The Hartree–Fock weight in H₂AlNH₂, from energy moments

H₂AlNH₂ has the twofold axis z pointing from Al to N, and its two ends twisted by τ from the planar (yz) form. It has Al–H = 1.58 Å, Al–N = 1.78 Å, N–H′ = 1.02 Å, ∠HAlN = 118°, ∠H′NAl = 125° and τ = 0°. Ĥ is the Coulomb Hamiltonian of 10 electrons (14 more are frozen) in 8 orbitals: 2b₂² 6a₁² 7a₁² 3b₂² 2b₁² of Hartree–Fock (RHF) in cc-pVDZ, and the span of their 3 most occupied MP2 natural virtuals. Its rounded integrals define a finite-basis problem, not the continuum one. Energies are in mEh, with totals counted from E(RHF) = −298.716 Eh. The Fock levels are 2b₂ −627 (56% on N), 6a₁ −595 (45% on N), 7a₁ −480 (44% on H), 3b₂ −422 (71% on H), 2b₁ −394 (92% on N), 3b₁ 584, 8a₁ 632 (50% on Al) and 4b₂ 705 (57% on H′). Percentages are uncertified weights of orbitals on sets of like atoms and, below, of vectors in excitations i → a of the RHF determinant (only the largest are listed).

ψ is the lowest of 326 ¹A₁ states (in C₂v), with energy E₀. Bound w = |⟨Φ|ψ⟩|², for the RHF determinant Φ, from its Lanczos coefficients a_k (diagonal) and b_k, which encode its energy moments, and a sharp floor under the second level. Bounds are rounded outwards. Widths are taken from the printed bounds; other table entries, intermediate steps and diagnostics use unrounded values.

As exceptions, (V/D)², the share of the variance and the share of the slack come from the printed numbers.

The second ¹A₁ level (79% 2b₁ → 3b₁), rounded down, is β = 602. A verified Cholesky factorization of Ĥ − β plus a rank-one term proves that only ψ lies below it (this step needs the whole matrix, and is not timed below). So w is Φ's whole weight below 602. These are the heaviest excitations in ψ, each with the norm V and mean energy D of its part of ĤΦ, and the first-order weight (V/D)² (all uncertified):
excitation | coupling V | energy D | (V/D)² | weight in ψ
2b₁² → 3b₁² | 128 | 1287 | 0.0099 | 0.0064
6a₁ 2b₁ → 3b₁ 8a₁ | 143 | 1701 | 0.0071 | 0.0044
2b₂ 2b₁ → 3b₁ 4b₂ | 157 | 1775 | 0.0078 | 0.0043
2b₂² → 4b₂² | 135 | 1845 | 0.0054 | 0.0040
7a₁ 2b₁ → 3b₁ 8a₁ | 110 | 1604 | 0.0047 | 0.0027

Their V² make up 69% of the variance, b₁² = 365.80². With a₁ = 0, Cantelli's inequality gives w ≥ 602²/(602² + 365.80²) ≈ 0.730. Next, a₂ = 2177.66, so the Ritz values are 1088.83 ∓ √(1088.83² + 365.80²) = −59.80 and 2237.46. As E₀ is below the first, averaging (Ĥ − 2237.46)² in Φ gives w ≤ (365.80² + 2237.46²)/2297.26² ≈ 0.974 (Gauss). For the other side, the pivots of the Lanczos matrix minus β start from d₁ = −602, with d₂ = 2177.66 − 602 + 365.80²/602 = 1797.9. Closing the chain with a* = β + b₂²/d₂ = 602 + 618.58²/1797.9 = 814.8 makes β an eigenvalue, with the levels −73.5, 602 and 2464 (Gauss–Radau) and the lowest eigenvector (1, −0.2009, 0.1399). No spectrum with these moments has less weight below β (Chebyshev–Markov–Stieltjes), so w ≥ 1/(1 + 0.2009² + 0.1399²) ≈ 0.943.

Repeating this for 7 steps (0.4 ms to find a_k and b_k), the lowest levels also enclose E₀ (Lehmann, Ritz). The last column uses the uncertified w = 0.96913:
k | a_k | b_k | d_k | a* | E₀ ≥ | E₀ ≤ | w ≥ | w ≤ | width/(1 − w)
1 | 0 | 366 | −602 | 380 | −222.3 | 0 | 0.730 | 1 | 8.7
2 | 2178 | 619 | 1798 | 815 | −73.6 | −59.8 | 0.943 | 0.974 | 1.0
3 | 3395 | 1065 | 2580 | 1041 | −64.2 | −62.8 | 0.9665 | 0.9705 | 0.13
4 | 2373 | 1137 | 1332 | 1573 | −63.63 | −63.32 | 0.9683 | 0.9695 | 0.039
5 | 4047 | 1166 | 2475 | 1152 | −63.451 | −63.409 | 0.96903 | 0.96922 | 0.0062
6 | 2604 | 1507 | 1453 | 2165 | −63.437 | −63.424 | 0.969098 | 0.969164 | 0.0021
7 | 4148 | 1667 | 1983 | 2004 | −63.4326 | −63.4292 | 0.969121 | 0.969143 | 0.00071

At k = 3, 66% of the slack is in the lower bound, whose spectrum puts 0.0062 at 602. The true second level has 0.00018, and the heaviest excited levels have 0.0025 at 1137 (58% 2b₁² → 3b₁²), 0.0022 at 1717 (29% 2b₂ 2b₁ → 3b₁ 4b₂) and 0.018 at 2175 (29% 2b₂ 6a₁ → 8a₁ 4b₂), uncertified. Lowering β to 269 or 70 would leave w ≥ 0.958 or 0.912. Knowing E₀ = −63.43 would give Eckart's w ≥ 602/665.43 ≈ 0.904, and Gordon's w ≤ 1/(1 + (63.43/365.80)²) ≈ 0.971, and then [0.9656, 0.9696] at k = 2, [0.96869, 0.96919] at k = 3 and [0.96904, 0.96915] at k = 4.

Varying Al–N, with new orbitals each time:
Al–N | b₁ | a₂ | b₂ | β | w ≥ (Cantelli) | w at k = 2 | w later | heaviest excitation
1.50 Å | 368 | 2274 | 618 | 679 | 0.772 | [0.951, 0.976] | [0.9697, 0.9728] at k = 3 | 0.57% 2b₁² → 3b₁²
1.78 Å | 366 | 2178 | 619 | 602 | 0.730 | [0.943, 0.974] | [0.9665, 0.9705] at k = 3 | 0.64% 2b₁² → 3b₁²
2.10 Å | 365 | 2043 | 625 | 522 | 0.671 | [0.928, 0.971] | [0.9631, 0.9649] at k = 4 | 0.70% 7a₁ 2b₁ → 8a₁ 3b₁
2.40 Å | 362 | 1938 | 641 | 442 | 0.598 | [0.907, 0.969] | [0.9570, 0.9600] at k = 4 | 0.97% 7a₁ 2b₁ → 8a₁ 3b₁
2.80 Å | 356 | 1848 | 667 | 335 | 0.469 | [0.866, 0.967] | [0.9493, 0.9517] at k = 5 | 1.7% 7a₁² → 8a₁²